Classical Heisenberg spins on the simple cubic lattice, with J₁ and J₂

The infinite simple cubic lattice consists of the integer points (x, y, z), with metric R² = x² + y² + z². Each site has a classical unit vector S in three dimensions, and H = Σ J Sᵢ·Sⱼ, counting each pair once, with couplings labelled by symmetry class.

class | R² | example | pairs per site
1 | 1 | (0,0,0) to (1,0,0) | 3
2 | 2 | (0,0,0) to (1,1,0) | 6

Bound the ground-state energy per site, E₀, for (J₁, J₂) = (6, 1), (−5, 2), (4, 1) and (−5, 1).

The Luttinger–Tisza method relaxes |S| = 1 on every site to ⟨|S|²⟩ = 1 on average. The energy is then a quadratic form in Fourier modes, so E₀ ≥ min λ(k), where λ is Λ = ½ Σ J e^(ik·r), summed over the separations r. Here k·r = ux + vy + wz.
Λ = J₁(cos u + cos v + cos w) + 2J₂(cos u cos v + cos u cos w + cos v cos w)

Symmetric points of the zone give:
k₁ = (0°, 0°, 0°): 3J₁ + 6J₂
k₂ = (180°, 0°, 0°): J₁ − 2J₂
k₃ = (180°, 180°, 0°): −J₁ − 2J₂
k₄ = (180°, 180°, 180°): 6J₂ − 3J₁

For (6, 1), in terms of each class's mean C = ⟨Sᵢ·Sⱼ⟩, the energy per site is E = 18C₁ + 6C₂ ≥ −24. A squared sum of the spins a, b, c, … of a cluster is never negative, and averaging it over the cluster's symmetry images constrains these means. Brackets give the classes of its pairs.
On the square a (0,0,0), b (1,0,0), c (0,1,0), d (1,1,0) [ab, ac, bd, cd in class 1; ad, bc in 2], ⟨|a + b + c + d|²⟩ = 4 + 8C₁ + 4C₂, so L₁ = 1 + 2C₁ + C₂ ≥ 0. So E + 12 = 6L₁ + 6(1 + C₁) ≥ 0.
In floating point, λ = 24, 4, −8, −12 at the symmetric points. The least found is −12, at k₄.
Collinear spins at azimuth k·r on the site at r, with k = (180°, 180°, 180°), all at polar angle 90° (as whenever none is given), have C = (−1, 1) and E = −12. So E₀ = −12. Relative to the size of the upper bound, the gaps were 100% (bonds) and 0 (squares). The lower bound used only ⟨|S|²⟩ = 1, so it holds for every mode. The uniform mode has eigenvalue 24, so at magnetization M, E ≥ −12 + 36M², and a field h ≥ 72, which adds −hM, saturates the spins.

For (−5, 2), E = −15C₁ + 12C₂ ≥ −27.
On the sites of L₁, ⟨|a − b − c + d|²⟩ = 4 − 8C₁ + 4C₂, so L₂ = 1 − 2C₁ + C₂ ≥ 0.
On the regular tetrahedron a (0,0,0), b (1,1,0), c (1,0,1), d (0,1,1) [all pairs in class 2], ⟨|a + b + c + d|²⟩ = 4 + 12C₂, so L₃ = 1 + 3C₂ ≥ 0. So E + 9 = (15/2)L₂ + (3/2)L₃ ≥ 0.
Here λ = −3, −9, 1, 27 at the symmetric points. The least found is −9, at k₂.
Collinear spins with k = (180°, 0°, 0°) have C = (1/3, −1/3) and E = −9. So E₀ = −9. The gaps were 200% (bonds) and 0 (squares).

For (4, 1), E = 12C₁ + 6C₂ ≥ −18. Better, E + 6 = 6L₁ ≥ 0.
Here λ = 18, 2, −6, −6 at the symmetric points. The least found is −6, at k₃ and k₄.
Collinear spins with k = (180°, 180°, 180°) have C = (−1, 1) and E = −6. So E₀ = −6. The gaps were 200% (bonds) and 0 (squares).

For (−5, 1), E = −15C₁ + 6C₂ ≥ −21. Better, E + 9 = 6L₂ + 3(1 − C₁) ≥ 0.
Here λ = −9, −7, 3, 21 at the symmetric points. The least found is −9, at k₁.
Collinear spins with k = (0°, 0°, 0°) have C = (1, 1) and E = −9. So E₀ = −9. The gaps were 133% (bonds) and 0 (squares).